A sum of squares for a compass model in a field on an infinite two-leg ladder

Each site has a spin ½ with Pauli matrices X, Y, Z, and a string is a product of these. H is the sum of h over all shifts of the site numbers by multiples of 2. Enclose the ground-state energy per cell, e₀, for
  (a) h = Z₁Z₂ + 2X₁X₃ + 2X₂X₄ − Y₁ − Y₂
  (b) h = 3Z₁Z₂ + 3X₁X₃ − X₂X₄ − X₁ − X₂

Bounds are rounded outwards (lower ones down, upper ones up). Unless stated otherwise, percentages come from the rounded numbers as printed.

(a) Giving each term its own lowest eigenvalue, e₀ ≥ −7. The aim is to write the energy as a constant plus squares A†A, whose means cannot be negative. H is unchanged by shifts. Average the ground state over them, and write ≃ between operators that then have equal means. In A†A, two strings with real coefficients leave a cross term only if they commute, and a relative factor i reverses that. Take
  A₁ = 4 + Z₅Z₆ − 2Y₅ − 4X₁X₅
    A₁² = 37 + 8Z₅Z₆ − 16Y₅ − 32X₁X₅ ≃ 37 + 8Z₁Z₂ − 16Y₁ − 32X₁X₅
  A₂ = 6 + 2X₁X₃ + Z₃Z₄ + 3X₃X₅ − 2Y₃
    A₂² = 54 + 24X₁X₃ + 12Z₃Z₄ + 36X₃X₅ − 24Y₃ + 12X₁X₅ ≃ 54 + 60X₁X₃ + 12Z₁Z₂ − 24Y₁ + 12X₁X₅
  A₃ = 5 + Z₁Z₂ + 4X₂X₄ − 2Y₂
    A₃² = 46 + 10Z₁Z₂ + 40X₂X₄ − 20Y₂
Let W = 3A₁² + 8A₂² + 12A₃², and compare it with the energy term by term:
operator | coefficient in W | in 240h
Z₁Z₂ | 3·8 + 8·12 + 12·10 = 240 | 240
X₁X₃ | 8·60 = 480 | 480
X₂X₄ | 12·40 = 480 | 480
Y₁ | 3·(−16) + 8·(−24) = −240 | −240
Y₂ | 12·(−20) = −240 | −240
X₁X₅ | 3·(−32) + 8·12 = 0 | 0
1 | 3·37 + 8·54 + 12·46 = 1095 | 0
So 240h ≃ W − 1095. As ⟨W⟩ ≥ 0, e₀ ≥ −73/16 = −4.5625.

For an upper bound, take these blocks side by side (unnormalized, with Z = 1 on ↑), repeated every four sites:
  4|↑↑⟩ + (−4 + i)|↑↓⟩ + (4 + i)|↓↑⟩ − 4|↓↓⟩ on sites 2 and 4, with ⟨X₂⟩ = 32/33, ⟨Y₂⟩ = ⟨Y₄⟩ = 8/33, ⟨Z₂⟩ = ⟨Z₄⟩ = 0, ⟨X₄⟩ = −32/33, ⟨X₂X₄⟩ = −31/33
  4|↑↑⟩ + (−4 + i)|↑↓⟩ + (4 + i)|↓↑⟩ − 4|↓↓⟩ on sites 3 and 5, with ⟨X₃⟩ = 32/33, ⟨Y₃⟩ = ⟨Y₅⟩ = 8/33, ⟨Z₃⟩ = ⟨Z₅⟩ = 0, ⟨X₅⟩ = −32/33, ⟨X₃X₅⟩ = −31/33
A term's mean is the product of its parts' means in the blocks. The terms of h and of its shift by 2 give e₀ ≤ [2·(−32/33)·(32/33) + 2·(−31/33) − 8/33 − 8/33 + 2·(−31/33) + 2·(−32/33)·(32/33) − 8/33 − 8/33]/2 = −4622/1089 ≤ −4.2442.

Hence −4.5625 ≤ e₀ ≤ −4.2442, a gap of 7.5% of the trial energy's depth below the spectrum's mean (at 0). A ring of 12 sites gives −4.321 (uncertified). Of the unrounded lower bound's slack in that ring, in shares rounded to add up, the squares in turn hold 13%, 29%, 58%.

(b) Term by term, e₀ ≥ −9. Average as before. Take
  A₁ = 8Z₁Z₂ − 6X₁X₃ + X₁ − 7iZ₁Y₂ + 5iX₁Y₃Z₄
    A₁†A₁ = 175 − 112X₂ − 80Y₁Z₂Y₃Z₄ − 12X₃ + 84Y₁Y₂X₃ + 60Z₃Z₄ − 14Y₁Y₂ ≃ 175 − 112X₂ − 80Y₁Z₂Y₃Z₄ − 12X₁ + 84Y₁Y₂X₃ + 60Z₁Z₂ − 14Y₁Y₂
  A₂ = 6 + 3Z₁Z₂ + 6X₁X₃ − X₁ − iZ₁Y₂ − 2iX₁Y₃Z₄
    A₂†A₂ = 87 + 36Z₁Z₂ + 72X₁X₃ − 12X₁ − 6X₂ + 12Y₁Z₂Y₃Z₄ − 12X₃ − 12Y₁Y₂X₃ + 24Z₃Z₄ + 2Y₁Y₂ ≃ 87 + 60Z₁Z₂ + 72X₁X₃ − 24X₁ − 6X₂ + 12Y₁Z₂Y₃Z₄ − 12Y₁Y₂X₃ + 2Y₁Y₂
  A₃ = 3X₂X₄ − iX₂Z₃Y₄ − 3X₂X₆
    A₃†A₃ = 19 + 6Z₃Z₄ − 18X₄X₆ ≃ 19 + 6Z₁Z₂ − 18X₂X₄
Let W = A₁†A₁ + 7A₂†A₂ + 10A₃†A₃:
operator | in W | in 180h
Z₁Z₂ | 60 + 7·60 + 10·6 = 540 | 540
X₁X₃ | 7·72 = 504 | 540
X₂X₄ | 10·(−18) = −180 | −180
X₁ | −12 + 7·(−24) = −180 | −180
X₂ | −112 + 7·(−6) = −154 | −180
Y₁Z₂Y₃Z₄ | −80 + 7·12 = 4 | 0
Y₁Y₂X₃ | 84 + 7·(−12) = 0 | 0
Y₁Y₂ | −14 + 7·2 = 0 | 0
1 | 175 + 7·87 + 10·19 = 974 | 0
So 180h ≃ W − 974 + 36X₁X₃ − 26X₂ − 4Y₁Z₂Y₃Z₄. As ⟨W⟩ ≥ 0 and no string's mean exceeds 1 in size, e₀ ≥ (−974 − 36 − 26 − 4)/180 = −52/9 ≥ −5.7778.

For an upper bound, take these blocks side by side, repeated every four sites:
  2|↑↑⟩ + 3|↑↓⟩ − 3|↓↑⟩ − 2|↓↓⟩ on sites 1 and 2, with ⟨X₁⟩ = −12/13, ⟨X₂⟩ = 12/13, ⟨Z₁Z₂⟩ = −5/13
  3|↑↑⟩ + 4|↑↓⟩ + 4|↓↑⟩ + 3|↓↓⟩ on sites 3 and 4, with ⟨X₃⟩ = ⟨X₄⟩ = 24/25, ⟨Z₃Z₄⟩ = −7/25
The terms of h and of its shift by 2 give e₀ ≤ [3·(−5/13) + 3·(−12/13)·(24/25) − (12/13)·(24/25) + 12/13 − 12/13 + 3·(−7/25) + 3·(24/25)·(−12/13) − (24/25)·(12/13) − 24/25 − 24/25]/2 = −1788/325 ≤ −5.5015.

Hence −5.7778 ≤ e₀ ≤ −5.5015, a gap of 5.0% of the trial energy's depth below the spectrum's mean (at 0). A ring of 12 sites gives −5.514. The squares hold 42%, 15%, 22%, and the leftover terms 21%.